Moment hierarchy for a compass–Heisenberg-type model on the octahedral lattice, K = (1, 1), J = −0.1

Spins 1/2 with Pauli matrices σ = (X, Y, Z) sit on the infinite octahedral lattice (corner-sharing octahedra, as the anions of a cubic perovskite). Its 3D cell has three sites (A1, A2, B), and A2(−1,0,0) is A2 shifted by (−1,0,0) cells. Each cell's twelve bonds form two symmetry classes:
class 1, K₁ = 1: x-bonds A1–A2, A1–A2(−1,0,0), A1–A2(0,0,1), A1–A2(−1,0,1) (making sheets)
class 2, K₂ = 1: y-bonds A1–B, A1–B(−1,0,0), A2–B, A2–B(0,0,−1); z-bonds A1–B(0,1,0), A1–B(−1,1,0), A2–B(0,1,0), A2–B(0,1,−1) (making a connected net)
H = Σ K σᵞᵢσᵞⱼ + J Σ σᵢ·σⱼ counts each bond once, with J = −0.1. Here γ is the bond's own axis. Bound the ground-state energy per site, e.

Bounds and proved ranges are rounded outwards (lower ends down, upper ends up). Gaps and percentages come from the printed numbers.

Let k₁, k₂ be the means of ⟨σᵞσᵞ⟩ over each class and c₁, c₂ those of ⟨σ·σ⟩ over each class. Then e = (4/3)k₁ + (8/3)k₂ − (2/15)c₁ − (4/15)c₂. A symmetry that permutes the bonds' axes permutes X, Y and Z with them, by a rotation that includes time reversal if the permutation is odd. One bond is diagonal in Bell states, with levels −0.7, −1.1, 0.9, 0.9. Term by term, e ≥ −4 × 1.1 = −4.4000.

Any state bounds e from above. These repeat a unit along the given cell vectors, perhaps with commuting or disjoint gates on top, so that interval arithmetic can evaluate them on the infinite lattice.
optimized unit | repeated by | e ≤
six unentangled spins | (1,0,0) (0,2,0) (0,0,1) | −1.6166
six spins with 24 commuting gates exp(−iθSᶻSᶻ), one a bond, in local axes | (1,0,0) (0,2,0) (0,0,1) | −1.7648
one 12-site cluster | (1,0,1) (1,0,−1) (0,2,0) | −1.7024
two 12-site clusters joined by six 4-site gates | (2,0,0) (0,2,0) (0,0,2) | −1.7518

The matrix ⟨P†Q⟩ over any list of operators is positive semidefinite in every state. A ground state averaged over symmetries keeps its energy, so entries can be equated under translations and 16 point operations, and many vanish or coincide by spin symmetries and time reversal. Optimizing over the remaining entries, or moments, is a semidefinite program, whose dual certificate is verified in interval arithmetic. Lists are centred on A1 and B, with 1 included, and reach is the sum of an operator's sites' distances from the centre, in bonds. For example, with A1, A2, B, B(0,1,0) as sites 0 to 3, the matrix's real part includes
P \ Q | X₀ | X₁ | X₂ | iZ₀Y₂ | iZ₀Y₃
X₀ | 1 | k₁ | ⟨X₀X₂⟩ | k₂ | ⟨Y₀Y₃⟩
X₁ | k₁ | 1 | ⟨X₀X₂⟩ | 0 | 0
X₂ | ⟨X₀X₂⟩ | ⟨X₀X₂⟩ | 1 | −⟨Y₀Y₃⟩ | 0
iZ₀Y₂ | k₂ | 0 | −⟨Y₀Y₃⟩ | 1 | ⟨Y₂Y₃⟩
iZ₀Y₃ | ⟨Y₀Y₃⟩ | 0 | 0 | ⟨Y₂Y₃⟩ | 1

rung | operators added (how many at each centre) | moments | e ≥ | relative gap to −1.7648 | uncertified k₁, k₂, c₁, c₂ | seconds
1 | X, Y, Z to reach 1 (27+27); H's own bond strings to reach 1 (24+24) | 26 | −2.0768 | 18% | −0.57, −0.50, 0.17, −0.10 | <0.1
2 | X, Y, Z to reach 2 (117+117); H's own bond strings to reach 3 (168+168) | 1233 | −2.0651 | 17% | −0.53, −0.51, 0.28, −0.12 | 1
3 | other Pauli strings on bonds to reach 2 (96+96) | 1366 | −1.9508 | 11% | −0.51, −0.46, 0.21, −0.01 | 2
4 | X, Y, Z to reach 4 (699+699); H's own bond strings to reach 4 (288+288); other Pauli strings on bonds to reach 4 (576+576) | 5277 | −1.8935 | 7.3% | −0.52, −0.44, 0.15, −0.02 | 64

Starting from rung 3's −1.9508, each group of operators is either dropped or extended by one shell, and the extensions' gains were used to choose rung 4:
operators | e ≥ if dropped | next reach (how many) | moments | e ≥ if extended
X, Y, Z | −2.0651 | 3 (321+321) | 1559 | −1.9151
H's own bond strings | −1.9508 | 4 (288+288) | 2288 | −1.9508
other Pauli strings on bonds | −2.0651 | 3 (336+336) | 2645 | −1.9227
Of the extensions that were run, that of X, Y, Z gains most, 0.0357 or 19% of that rung's gap.

Rung 4 raises the −4.4000 found by hand to −1.8935, with a separate certificate that isn't printed. So −1.8935 ≤ e ≤ −1.7648, which is 0.1482 to 0.2769 below the unentangled state's −1.6166. Diagonalizing 12 sites with periods (1,1,1) (1,1,−1) (1,−1,1) gives an uncertified −1.6470, which the upper bound rules out for the infinite lattice. Minimizing and maximizing a mean under rung 3 and e ≤ −1.7648 bounds it too.
symmetry-averaged mean | rung 4, uncertified | best trial state | proved range
k₁ | −0.520 | −0.498 | −0.868 to −0.087
k₂ | −0.445 | −0.406 | −0.571 to −0.256
c₁ | 0.147 | 0.144 | not run
c₂ | −0.020 | −0.004 | −0.789 to 0.236

At other values of J, rung 3 and a state with commuting gates, its repeating unit and angles chosen afresh for each row, give these bounds, beside the rung's uncertified means:
J | e ≥ | e ≤ | relative gap | k₁ | k₂ | c₁ | c₂
−0.7 | −2.7673 | −2.5818 | 7.2% | −0.12 | −0.51 | 0.93 | 0.20
−0.5 | −2.4281 | −2.2695 | 7.0% | −0.16 | −0.53 | 0.90 | 0.16
−0.3 | −2.1280 | −1.9797 | 7.5% | −0.24 | −0.53 | 0.78 | 0.11
0.1 | −2.1892 | −1.9982 | 9.6% | −0.66 | −0.40 | −0.24 | −0.78
0.3 | −2.7062 | −2.4422 | 11% | −0.66 | −0.38 | −0.41 | −0.81
0.7 | −3.8466 | −3.3829 | 14% | −0.61 | −0.36 | −0.58 | −0.82